Borromean windows of AABC and its parts, in hollow wells

Particles move in the three-dimensional continuum at zero total momentum, with H = Σkᵢpᵢ² + gΣxᵢⱼ v(rᵢⱼ), p = −i∇ and v(r) = −r exp(−r). Here k = ħ²/2m is 1 for A, 1 for B and 1 for C, and x is 1 for AA, 1 for AB, 1 for AC and 0 for BC. Like particles are bosons. For AAB, AAC, ABC and AABC, numbered as written, bound the critical g above which H has negative spectrum. Which can be bound while none of their parts is?

Bounds are rounded outwards (lower ones down, upper ones up), which can only narrow a proved window. The table's ratios come from the printed bounds, and are also rounded outwards.

Counting nodes at zero energy shows that p² + gv first binds at g₀ ∈ [0.67668, 0.67669]. So a pair binds at g₀(kᵢ + kⱼ)/x, which is in [1.3533, 1.3534] for AA, [1.3533, 1.3534] for AB and [1.3533, 1.3534] for AC.
If the kinetic energy T is at least Σaᵢⱼpᵢⱼ², with each pᵢⱼ conjugate to rᵢⱼ, then H ≥ 0 for g ≤ g₀ min(a/x). The naive shares (kᵢ + kⱼ)/(number of bodies − 1) drop each pair's overall motion, and Hall and Post's (kᵢ + kⱼ)(mᵢ + mⱼ)/Σm do not. Better still, take a simplex with squared edges Dᵢⱼ, put (Dⱼₗ − Dᵢₗ)/2Dᵢⱼ of each spectator's pₗ into pᵢⱼ, match T whenever pᵢ = −pⱼ and the rest vanish, and tune D until a is nearly proportional to x. Shares and their equations are exact rationals, used unrounded, and decimals of a/x are rounded down. In the other direction, a trial state has negative energy above g = ⟨T⟩/⟨−Σxv⟩.

AAB. For AA and AB, the naive a/x = (1, 1) gives 0.6766, and Hall and Post's (4/3, 4/3) gives 0.9022. Edges D₁₂ = 1 and D₁₃ = 1 give p₁₂ = (p₁ − p₂)/2 and p₁₃ = (p₁ − p₃)/2. Matching needs
a₁₂ + (1/2) a₁₃ = 2
(1/4) a₁₂ + (5/4) a₁₃ = 2
so T = (4/3) p₁₂² + (4/3) (p₁₃² + p₂₃²). Now a/x ≥ (4/3, 4/3), and nothing binds up to 0.9022. A Gaussian with ⟨r²⟩ ≈ (32.5, 32.5) has ⟨T⟩ ≤ 0.2773 and ⟨Σxv⟩ ≤ −0.2085, so its energy is negative from g = 1.3300.

AAC. For AA and AC, the naive a/x = (1, 1) gives 0.6766, and Hall and Post's (4/3, 4/3) gives 0.9022. Edges D₁₂ = 1 and D₁₃ = 1 give p₁₂ = (p₁ − p₂)/2 and p₁₃ = (p₁ − p₃)/2. Matching needs
a₁₂ + (1/2) a₁₃ = 2
(1/4) a₁₂ + (5/4) a₁₃ = 2
so T = (4/3) p₁₂² + (4/3) (p₁₃² + p₂₃²). Now a/x ≥ (4/3, 4/3), and nothing binds up to 0.9022. A Gaussian with ⟨r²⟩ ≈ (32.5, 32.5) has ⟨T⟩ ≤ 0.2773 and ⟨Σxv⟩ ≤ −0.2085, so its energy is negative from g = 1.3300.

ABC. For AB and AC, the naive a/x = (1, 1) gives 0.6766, and Hall and Post's (4/3, 4/3) gives 0.9022. Edges D₁₂ = 26, D₁₃ = 26 and D₂₃ = 38 give p₁₂ = (p₁ − p₂)/2 + (3/13)p₃, p₁₃ = (p₁ − p₃)/2 + (3/13)p₂ and p₂₃ = (p₂ − p₃)/2. Matching needs
a₁₂ + (49/676) a₁₃ + (1/4) a₂₃ = 2
(49/676) a₁₂ + a₁₃ + (1/4) a₂₃ = 2
(361/676) a₁₂ + (361/676) a₁₃ + a₂₃ = 2
so T = (676/363) p₁₂² + (676/363) p₁₃² + (4/363) p₂₃². Now a/x ≥ (1.862, 1.862), and nothing binds up to 1.2599. A Gaussian with ⟨r²⟩ ≈ (32.5, 32.5, 47.5) has ⟨T⟩ ≤ 0.2587 and ⟨Σxv⟩ ≤ −0.1390, so its energy is negative from g = 1.8612.

AABC. For AA, AB and AC, the naive a/x = (2/3, 2/3, 2/3) gives 0.4511, and Hall and Post's (1, 1, 1) gives 0.6766. Edges D₁₂ = 63, D₁₃ = 75, D₁₄ = 75 and D₃₄ = 98 give p₁₂ = (p₁ − p₂)/2, p₁₃ = (p₁ − p₃)/2 + (2/25)p₂ + (23/150)p₄, p₁₄ = (p₁ − p₄)/2 + (2/25)p₂ + (23/150)p₃ and p₃₄ = (p₃ − p₄)/2. Matching needs
a₁₂ + 0.3528 a₁₃ + 0.3528 a₁₄ = 2
(1/4) a₁₂ + 1.3364 a₁₃ + 0.1256 a₁₄ + (1/4) a₃₄ ≈ 2
(1/4) a₁₂ + 0.1256 a₁₃ + 1.3364 a₁₄ + (1/4) a₃₄ ≈ 2
0.8537 a₁₃ + 0.8537 a₁₄ + a₃₄ ≈ 2
so T ≈ 1.178 p₁₂² + 1.165 (p₁₃² + p₂₃²) + 1.165 (p₁₄² + p₂₄²) + 0.01170 p₃₄². Now a/x ≥ (1.178, 1.164, 1.164), and nothing binds up to 0.7876. A Gaussian with ⟨r²⟩ ≈ (28.9, 33.6, 33.6, 43.7) has ⟨T⟩ ≤ 0.4043 and ⟨Σxv⟩ ≤ −0.3465, so its energy is negative from g = 1.1669.

Sums of correlated Gaussians (their number and time in brackets) give upper bounds. The last column is the critical g relative to the g at which one of the cluster's pairs first binds, so it is at most 1.
cluster | critical g ≥ | ≤, small basis | ≤, large basis | ratio
AAB | 0.9022 | 1.0831 (8, 0.2 s) | 1.0771 (32, 1.6 s) | [0.666, 0.796]
AAC | 0.9022 | 1.0831 (8, 0.2 s) | 1.0771 (32, 1.7 s) | [0.666, 0.796]
ABC | 1.2599 | 1.3892 (8, 0.1 s) | 1.3453 (32, 0.6 s) | [0.930, 0.995]
AABC | 0.7876 | 0.9907 (10, 0.3 s) | 0.9805 (48, 6.7 s) | [0.581, 0.725]
AAB is bound with no bound part for 1.0771 < g ≤ 1.3533. AAC is bound with no bound part for 1.0771 < g ≤ 1.3533. ABC is bound with no bound part for 1.3453 < g ≤ 1.3533. AABC has negative spectrum before any pair does, but AAB is only excluded up to 0.9022, so which of them binds first is undecided.